A Landau-level droplet of six bosons at L = 23 with contact repulsion: bounds from smaller clusters

Six bosons in the plane are restricted to one Landau level, with orbitals of angular momentum 0, 1, 2, … and total angular momentum L = 23, which leaves 454 states. A pair of relative angular momentum m (even) has the energy V_m = 1 at m = 0 and 0 beyond. Bound the least interaction energy E.

Bounds are rounded outwards (lower ones down, upper ones up). Gaps come from the printed numbers.

The energy is Σ V_m n_m, where n_m ≥ 0 is the mean number of pairs with that m, so conditions on the n_m bound it from below. The m of the 15 pairs sum to 6/2 times the part of L that isn't in the centre of mass, so Σ m n_m ≤ 6·23/2 = 69, a mean m ≤ 23/5. That allows n₂ = 15, so it gives only E ≥ 0.

The guiding-centre structure factor at wave number √x is a mean square. Averaged over directions, that says S(x) = 3 exp(x/2) + Σ n_m L_m(x) ≥ 0, with Laguerre's L_m. With the first term rounded up, that optimum has S(1.5) ≈ 6.36 + 15·(−0.875) ≈ −6.8. Imposing it at 19 points up to x = 5 moves the optimum to n₂ ≈ 10.33, n₆ ≈ 1.08 and n₈ ≈ 3.59, and gains nothing.

Clusters give another bound. Let e_k(M) be the least energy of k particles with angular momentum M. Any k of the six have the same energy per pair as the whole, and a mean internal M ≤ 23(k − 1)/5, so the lower convex hull of e_k over all M ≤ 23 bounds that energy. Only M near the mean are listed, but the hull also takes in the others, bounded by diagonalization or by the hull for k − 1.
k = 3, mean M ≤ 46/5: the bound on e₃(6) is already 0, so there is no gain.
k = 4, mean M ≤ 69/5: the bound on e₄(12) is already 0, so there is no gain.
k = 5, mean M ≤ 92/5: for M = 14 to 23, e₅ ≥ 1.2296, 0.6294, 0.6294, 0.6294, 0.6294, 0.6294, 0, 0, 0, 0. The hull rests on M = 15 and 20, so E ≥ (15/10)·[(8/25)·0.6294 + (17/25)·0] ≥ 0.30.

From above, the best single configuration, in the orbitals 0² 4³ 11¹ (exponents are occupations), has n₀, n₂, …, n₁₄ ≈ 2.82, 5.76, 2.15, 1.38, 1.52, 0.51, 0.03, 0.82 and, from all its unrounded n_m, E ≤ 2.83. Diagonalization gives 1.14, 6.71, 2.31, 2.30, 1.39, 0.73, 0.36, 0.06 and E ≤ 1.15, with three units of L in the centre of mass.
bound | largest matrix | E ≥ | gap/1.15 | time
pairs | 1 | 0.00 | 100% | –
pairs and S(x) | 1 | 0.00 | 100% | 1 ms
k = 3 | 24 | 0.00 | 100% | 10 ms
k = 4 | 84 | 0.00 | 100% | 20 ms
k = 5 | 291 | 0.30 | 74% | 50 ms

For L = 20 to 25, the best of these methods, rerun at each L, put E in [0.75, 1.15], [0.60, 1.15], [0.45, 1.15], [0.30, 1.15], [0.15, 0.62], [0.00, 0.62].